The magnetization curve of the spin-½ Heisenberg chain of corner-sharing pentagons

Each cell n ∈ ℤ has spins aₙ, bₙ, cₙ and dₙ of length ½ (ħ = 1), and

H = H₀ − h Sᶻ_total, with H₀ = Σₙ [aₙ·bₙ + bₙ·dₙ + dₙ·aₙ₊₁ + aₙ·cₙ + cₙ·aₙ₊₁].

Bound M, the ground state's Sᶻ per cell, for h ≥ 0.

Bounds on energies, M and h are rounded outwards (lower ones down, upper ones up). Widths come from the printed bounds.

Let e(h) be the ground-state energy per cell. At h = 2.25, the translates of

K = a₁·b₁ + b₁·d₁ + d₁·a₂ + a₁·c₁ + c₁·a₂ − 1.125 aᶻ₁ − 1.125 aᶻ₂ − 2.25 bᶻ₁ − 2.25 cᶻ₁ − 2.25 dᶻ₁

add up to H. The lowest sectors of K begin at −1.599 for total Sᶻ = −½ (10 states), −3.563 for ½ (10), −3.5654 for 3/2 (5) and −3.25 for 5/2 (1). The lowest is a root of 16λ³ + 106λ² + 211λ + 130. So e(2.25) ≥ −3.566.

Below, L ≤ e comes in the same way from clusters of up to ten spins, with the best added operator that cancels between translates. These are separate certificates, which are not printed, and L(2.25) = −3.53894 improves on the bound from K. A matrix-product state with ⟨H₀⟩ ≤ ε and magnetization m (both rounded safely) gives e ≤ U = ε − hm, rounded up. Reversing all spins shows that M ≥ 0 for h > 0. A ground state at h is a trial state at h′, so (h′ − h)M ≤ U(h) − L(h′), and the best h′ on each side gives the last column. A cluster certificate proves M = 2 for h > 2.781.

h | ε | m | U | L | proved M
0 | −1.7613 | 0 | −1.7613 | −1.793 | within ±0.19
0.25 | −1.7477 | 0.1028 | −1.7734 | −1.808 | 0 to 0.46
0.5 | −1.5863 | 0.5611 | −1.8668 | −1.888 | 0.23 to 0.71
0.75 | −1.3586 | 0.9068 | −2.0387 | −2.0424 | 0.60 to 1.01
1 | −1.28838 | 1 | −2.28838 | −2.28882 | 0.983 to 1.001
1.25 | −1.28838 | 1 | −2.53838 | −2.53877 | 0.9982 to 1.0006
1.5 | −1.28838 | 1 | −2.78838 | −2.78876 | 0.9991 to 1.0008
1.75 | −1.28838 | 1 | −3.03838 | −3.03879 | 0.9994 to 1.0012
2 | −1.28838 | 1 | −3.28838 | −3.28882 | 0.9995 to 1.0023
2.25 | −1.28838 | 1 | −3.53838 | −3.53894 | 0.99 to 1.32
2.5 | −0.2446 | 1.4441 | −3.8548 | −3.867 | 1.26 to 1.63
2.75 | 0.7083 | 1.8044 | −4.2538 | −4.2613 | 1.54 to 1.99
3 | 1.25 | 2 | −4.75 | −4.75 | 2

The trial energy −1.28838 − h exceeds L(1) by at most 0.00044 and L(2.25) by at most 0.00056, so 1 − 0.00044/(h − 1) ≤ M ≤ 1 + 0.00056/(2.25 − h) in between. For 1.3125 ≤ h ≤ 1.9375, this keeps M within 0.9985 to 1.0018, where 1 is 1/2 of saturation. The trial state at h = 1 has, averaged over n, ⟨aᶻₙ⟩ = −0.258, ⟨bᶻₙ⟩ = 0.411, ⟨cᶻₙ⟩ = 0.435, ⟨dᶻₙ⟩ = 0.411, ⟨aₙ·bₙ⟩ = −0.426, ⟨bₙ·dₙ⟩ = 0.143, ⟨dₙ·aₙ₊₁⟩ = −0.426, ⟨aₙ·cₙ⟩ = −0.290 and ⟨cₙ·aₙ₊₁⟩ = −0.290.

At h = 1.75, the rows 1 and 2.25 give (−2.28882 + 3.03838)/0.75 ≤ M ≤ (−3.03838 + 3.53894)/0.5. That interval depends on the cluster (a run of sites in the order a₁, b₁, c₁, d₁, a₂, …) as follows.

best of up to three clusters of each length, by the sum of both L | L(1) | L(2.25) | M(1.75) | width, as a part of saturation | time
a₁…a₂ | −2.553 | −3.566 | 0.64 to 1.06 | 21% | 0.1 s
a₁…b₂ | −2.412 | −3.56 | 0.83 to 1.05 | 11% | 0.2 s
a₁…c₂ | −2.303 | −3.55 | 0.980 to 1.024 | 2.2% | 0.3 s
a₁…d₂ | −2.29111 | −3.5464 | 0.996 to 1.017 | 1.1% | 0.6 s
b₁…b₃ | −2.29 | −3.541 | 0.9978 to 1.0053 | 0.38% | 2 s
first table (up to 10 spins) | −2.28882 | −3.53894 | 0.9994 to 1.0012 | 0.090% | 9 s

The rounded table can't prove an exactly flat plateau, but it limits how wide one can be. A state of magnetization M has ⟨H₀⟩ ≥ L + hM for every row of the first table. To be a ground state it must lie at or below every trial energy, which is possible only between the fields listed here for chosen values of M.

M | ⟨H₀⟩ ≥ | lowest h | highest h
0 | −1.793 | 0 | (−1.5863 + 1.793)/0.5611 ≤ 0.37
1 | −1.28876 | (−1.28876 + 1.3586)/(1 − 0.9068) ≥ 0.74 | (−0.2446 + 1.28876)/(1.4441 − 1) ≤ 2.36